Proving the ground-state spin of a ligand-bridged pair of spin-1 ions, with an extra electron as the crystal field varies

The cluster has five orbitals and seven electrons, with model parameters in eV:
- ions A and B: orbitals d₁ and d₂ at ε = −5.4; U = 5, J = 0.8
- ligand L: orbital p at ε = −4; U = 4
Each atom has Σ εᵢnᵢ + U Σ nᵢ↑nᵢ↓, plus Kanamori's (U − 5J/2)nᵢnⱼ − 2J Sᵢ·Sⱼ + J(c†ᵢ↑c†ᵢ↓cⱼ↓cⱼ↑ + h.c.) for each pair of its orbitals. The hopping −t Σσ (c†ᵢσ cⱼσ + h.c.) has t = 0.6 for A(d₁)–L(p) and B(d₁)–L(p).

Let H(λ) be this Hamiltonian with λ eV added to the levels of A(d₁) and B(d₁). E(S) is the finite model's lowest energy with seven electrons and total spin S. Which spin is lowest at each point of 0 ≤ λ ≤ 3?

Lower bounds are rounded down, intervals where the spin is proved are rounded inwards, and those that contain a crossing outwards. Percentages come from the printed intervals.

Values on a grid prove nothing in between, but each E is a minimum of functions linear in λ, and so is concave. It therefore lies above the chord through any two lower bounds, between their points, and below the straight line ⟨H(λ)⟩ of any one trial state, whose slope is that state's occupation of the raised orbitals. The lower bounds below come from verified Cholesky factorizations (the numbers of multiplets are 40 for S = 1/2 and 10 for S = 3/2; 0.07 s in all), and the lines from the lowest state at each point, rounded upwards.

λ | E(1/2) ≥ | line above E(1/2) | E(3/2) ≥ | line above E(3/2)
0 | −17.5891 | −17.589 + 2.0533λ | −17.6234 | −17.6233 + 3.0649λ
0.05 | −17.4865 | −17.589 + 2.0517λ | −17.4735 | −17.5756 + 2.0434λ
0.1 | −17.3840 | −17.5889 + 2.0502λ | −17.3714 | −17.5755 + 2.0423λ
0.2 | −17.1791 | −17.5885 + 2.0475λ | −17.1673 | −17.5752 + 2.0402λ
0.5 | −16.5660 | −17.5861 + 2.0405λ | −16.5561 | −17.5734 + 2.0349λ
1 | −15.5480 | −17.5798 + 2.0319λ | −15.5404 | −17.5684 + 2.0282λ
1.8 | −13.9264 | −17.5677 + 2.023λ | −13.9211 | −17.5584 + 2.0208λ
3 | −12.4157 | −15.7091 + 1.0979λ | −11.5004 | −17.543 + 2.0143λ

The lines above E(1/2) from λ = 1.8 and 3 meet at λ ≈ 2.0091, at a height of −13.5033. The rival chord, under E(3/2), is at −13.4993 there and clears both ends too, so S = 1/2 on that whole interval. Between λ = 0 and 0.05, the chord under E(1/2) minus the line −17.6233 + 3.0649λ above E(3/2) goes from 0.0342 to −0.016445, which gives S = 3/2 from 0 up to 0.0337. Between λ = 0.05 and 0, the chord under E(3/2) minus the line −17.589 + 2.0517λ above E(1/2) goes from 0.012915 to −0.0344, which gives S = 1/2 from 0.05 down to 0.0364. The points were chosen one at a time, each near the middle of a long stretch that was still open. Using every interval's chords and the lines from its two ends, they decide this much:

point added | proved | share of the range left open
0 and 3 | S = 3/2 on (0, 0.02); S = 1/2 on (2.03, 3) | 67%
1 | S = 3/2 on (0, 0.03); S = 1/2 on (0.86, 1.63) and (2.01, 3) | 40%
0.5 | S = 3/2 on (0, 0.03); S = 1/2 on (0.4, 1.63) and (2.01, 3) | 25%
1.8 | S = 3/2 on (0, 0.03); S = 1/2 on (0.4, 3) | 12%
0.2 | S = 3/2 on (0, 0.03); S = 1/2 on (0.15, 3) | 4.0%
0.1 | S = 3/2 on (0, 0.033); S = 1/2 on (0.074, 3) | 1.4%
0.05 | S = 3/2 on (0, 0.0337); S = 1/2 on (0.0364, 3) | 0.090%

The quartet and the doublet cross somewhere in 0.0337 ≤ λ ≤ 0.0364.